Coupled CH₃ tops in 2,3-dimethylfuran

In 2,3-dimethylfuran (SMILES Cc1ccoc1C), top 1 is a CH₃ on C and top 2 a CH₃ on C, with top 1 nearer to the O atom. Let φᵢ be top i's angle from the potential's minimum, right-handed about the bond that points out to it. With pᵢ = −i∂/∂φᵢ, yᵢ = 1 − cos 3φᵢ and sᵢ = sin 3φᵢ, the model on the torus is, in cm⁻¹,

H = 5.39p₁² + 5.43p₂² + 0.04p₁p₂ + 117y₁ + 88y₂ − 5y₁y₂ + 20s₁s₂.

The potential was fitted to MP2/def2-TZVP energies of relaxed structures (rms error 7 cm⁻¹), and the kinetic terms come from the moments of inertia; the rounded numbers define H. Each pᵢ is conserved modulo 3. Let E(σ₁,σ₂) be the lowest level with pᵢ ≡ σᵢ, and bound E(0,0), E(1,0), E(0,1), E(1,1) and E(1,−1) well enough to order them. All claims are about this model, not about experiment.

Bounds, including derived ones and the separated tops' levels, are rounded outwards (lower ones down, upper ones up), unless marked ≈. The percentage comes from the printed numbers.

First separate the tops, using 0.04p₁p₂ ≥ −0.02(p₁² + p₂²), −5y₁y₂ ≥ −2.5(y₁² + y₂²) and 20s₁s₂ ≥ −10(s₁² + s₂²), with y² = 2y − s². Then H ≥ h₁ + h₂, with h₁ = 5.37p₁² + 112y₁ − 7.5s₁² and h₂ = 5.41p₂² + 83y₂ − 7.5s₂². Plane waves with a bounded tail give their two lowest levels from below: h₁ has 46.251 and 135.12 for σ = 0, and 46.378 and 132.431 for σ = ±1; h₂ has 38.729 and 115.026 for σ = 0, and 39.064 and 109.473 for σ = ±1. The sum of the two tops' lowest levels bounds a sector's lowest level. The smaller sum with one top excited, β, bounds its next level.

sector | separable bound | β
(0,0) | 84.98 | 161.277
(1,0) | 85.107 | 161.404
(0,1) | 85.315 | 155.724
(1,1) | 85.442 | 155.851
(1,−1) | 85.442 | 155.851

Against the upper bound E(0,0) ≤ 92.2817338 found below, this is 7.30 too low (7.9% of E(0,0), in 400 ms), whereas the product state closest to the last Ritz vector below gives E(0,0) ≤ 92.52, 0.24 higher. Switching on one coupling at a time (uncertified), 0.04p₁p₂ moves the level by −0.00013 and leaves a slack of 0.16; −5y₁y₂ moves the level by −0.32 and leaves a slack of 0.54; 20s₁s₂ moves the level by −0.24 and leaves a slack of 6.6.

In waves with pᵢ = σᵢ + 3kᵢ, the diagonal is the kinetic energy plus 200, and the elements for a step in (p₁, p₂) are −56 for ±(3, 0), −41.5 for ±(0, 3), −6.25 for ±(3, 3) and 3.75 for ±(3, −3). Keep |kᵢ| ≤ M. The Ritz vector's mean and variance, evaluated exactly, go into Temple's inequality with β. In the table it first beats the separable bound at M = 2, where it is 92.457 − 85.500/(161.277 − 92.457) ≈ 91.21 for E(0,0). Differences between sectors are taken before the levels' bounds are rounded.

M | E(0,0) | E(1,0) − E(0,0) | E(0,1) − E(0,0) | E(1,1) − E(1,−1) | time
1 | [70, 100] | [−31, 32] | [−34, 31] | [−40, 40] | 8 ms
2 | [91.2, 92.5] | [−1.7, 1.5] | [−1.4, 1.6] | [−2.4, 2.4] | 20 ms
3 | [92.267, 92.284] | [0.075, 0.126] | [0.259, 0.298] | [−0.044, 0.044] | 30 ms
4 | [92.281668, 92.281738] | [0.10795, 0.10824] | [0.28102, 0.28120] | [−0.00026, 0.00027] | 60 ms
5 | [92.2817336, 92.2817338] | [0.10815, 0.10816] | [0.28112, 0.28113] | [7.4×10⁻⁶, 8.8×10⁻⁶] | 80 ms
6 | [92.2817337, 92.2817338] | [0.10815, 0.10816] | [0.28112, 0.28113] | [8.1472×10⁻⁶, 8.1489×10⁻⁶] | 100 ms

The sign of E(1,0) − E(0,0) is fixed at M = 3, the sign of E(0,1) − E(0,0) is fixed at M = 3 and the sign of E(1,1) − E(1,−1) is fixed at M = 5. The last row's bounds also put E(0,1) − E(1,0) in [0.17296, 0.17297] and E(1,−1) − E(0,1) in [0.10796, 0.10797], so the order in 2,3-dimethylfuran is E(0,0) < E(1,0) < E(0,1) < E(1,−1) < E(1,1). The splitting E(1,0) − E(0,0) is 3.2422 to 3.2426 GHz. For independent tops the splittings would add; here the mean of E(1,±1) departs from that by an amount in [−0.000184, −0.000183]. Alone, and uncertified, 0.04p₁p₂ would make E(1,1) − E(1,−1) equal to 2.8×10⁻⁵, and 20s₁s₂ to −5.5×10⁻⁷.

Gaps and ratios use the printed bounds unless stated. Intermediate decimals and uncertified values are each rounded from full precision. The conclusions use the row M = 6.